Grand potential of free fermions on a two-dimensional net with coordination 2, 4 and 5 at T = 1/2

The infinite net has sites A to E in each cell (r₁,r₂). The bonds are A–B, A–E(0,−1), B–B(1,0), B–C, C–C(1,0), C–D, C–D(−1,0), D–D(1,0), D–E, E–E(1,0) and their translates, where a bare letter means cell 0. Spinless fermions hop with the one-particle matrix h, whose elements are −1 on every bond, at zero chemical potential. With Boltzmann's constant 1, bound W = −T ln 2 − Ω, where Ω is the grand potential per site.

Bounds are rounded outwards (lower ones down, upper ones up), and the gaps between them come from the printed numbers.

Over h's eigenvalues ε, Ω = ⟨ε⟩/2 − T⟨ln 2cosh(ε/2T)⟩. So W is the mean of g(x) = (1/2) ln cosh(√x) over the spectrum of x = h². As a sum of T ln(1 + x/ν²) over Matsubara frequencies ν, g has derivatives of alternating sign. The absolute entries of h map the site weights (1, 2, 4, 4, 2) to (4, 9, 18, 18, 9), at most 9/2 times as much, so x ≤ 81/4.

Summing the squares in a row of hᵏ gives the diagonal of h²ᵏ.
At A, h²: 2×1² = 2; h⁴: 2² + 6×1² = 10; h⁶: 2×5² + 6×2² + 8×1² = 82; h⁸: 2×11² + 5×10² + 12×3² + 2×2² + 12×1² = 870.
At B and E, h²: 4×1² = 4; h⁴: 4² + 2×2² + 7×1² = 31; h⁶: 10² + 2×8² + 5² + 6×3² + 2×2² + 9×1² = 324.
At C and D, h²: 5×1² = 5; h⁴: 5² + 6×2² + 7×1² = 56; h⁶: 2×12² + 2×11² + 10² + 6² + 2×4² + 10×3² + 2×2² + 7×1² = 803.

For k = 0, 1, …, the moments mₖ = ⟨xᵏ⟩ begin 1, 4, 184/5, 2336/5, 34936/5, 114816, 9974524/5, 179236812/5. The means of (81/4 − x)xᵏ begin 65/4, 221/5, 278, 12368/5, 133374/5, 1650596/5.

A Gauss, Radau or Lobatto rule replaces the spectrum by a few weighted nodes with the same moments up to order K, fixing none, one or both ends of x's range as nodes. The others are the roots of a polynomial that is orthogonal under the weight which vanishes at those ends. The rule integrates a Hermite interpolant of g, whose remainder has one sign, so rules with a node at 0 give lower bounds and the others upper bounds.
K = 1: Lobatto gives (65/81) g(0) + (16/81) g(81/4), so W ≥ 0.375.
   Gauss gives g(4), so W ≤ 0.663.
K = 2: Radau gives (13/23) g(0) + (10/23) g(46/5), so W ≥ 0.509.
   Radau gives 0.9270 g(68/25) + (128/1753) g(81/4) ≈ 0.460 + 0.139, so W ≤ 0.599.
K = 3: Lobatto gives 0.4554 g(0) + 0.5034 g(1390/221) + 0.04118 g(81/4) ≈ 0 + 0.458 + 0.078, so W ≥ 0.536.
   Gauss, from the roots of 65x² − 1000x + 1608, gives 0.81462 g(1.8243) + 0.18538 g(13.560) ≈ 0.2943 + 0.2771, so W ≤ 0.572.
K = 4: Radau, from the roots of 134x² − 2801x + 10118, gives 0.3800 g(0) + 0.5235 g(4.644) + 0.09650 g(16.26) ≈ 0 + 0.386 + 0.161, so W ≥ 0.547.
   Radau, from the roots of 42731x² − 465140x + 534152, gives 0.711054 g(1.30476) + 0.2605 g(9.581) + 0.02849 g(81/4) ≈ 0.1941 + 0.3131 + 0.0542, so W ≤ 0.562.
K = 5: Lobatto, from the roots of 400614x² − 6142067x + 16211218, gives 0.3147 g(0) + 0.5113 g(3.388) + 0.1511 g(11.94) + 0.02287 g(81/4) ≈ 0 + 0.2997 + 0.2088 + 0.0435, so W ≥ 0.5520.
   Gauss, from the roots of 28839x³ − 766936x² + 4702403x − 4059948, gives 0.6394 g(1.030) + 0.30305 g(7.6203) + 0.05753 g(17.94) ≈ 0.1423 + 0.3139 + 0.1019, so W ≤ 0.5581.

Gaps are relative to the last row's midpoint, W ≈ 0.556, and some odd K are skipped.
K | W ≥ | W ≤ | gap/W
6 | 0.5543 | 0.5569 | 0.47%
7 | 0.5549 | 0.5562 | 0.23%
8 | 0.55533 | 0.55585 | 0.094%
10 | 0.55554 | 0.55565 | 0.020%
12 | 0.555583 | 0.555607 | 0.0043%
14 | 0.5555922 | 0.5555973 | 0.00092%
16 | 0.5555940 | 0.5555953 | 0.00023%
17 | 0.55559435 | 0.55559489 | 9.7×10⁻⁵%
These rules and 20 exact moments took 0.2 s. The high-temperature series begins 1 − 23/15 + 1168/225 − 74239/3150 ≈ −18.91, with growing terms. At K = 8, knowing only x ≤ 81/2 gives W ≤ 0.55600, and having no ceiling W ≤ 0.55611, which multiply the gap by 1.3 and 1.5.

The derivatives of ½√x tanh(√x/2T) and of √x alternate too. At K = 17, the first gives the energy −0.7751174 ≤ ⟨H − μN⟩ ≤ −0.7751107 per site, hence for the entropy s = (⟨H − μN⟩ − Ω)/T, 0.254101 ≤ s ≤ 0.254116. The second gives −0.8460 ≤ Ω ≤ −0.8372 at T = 0.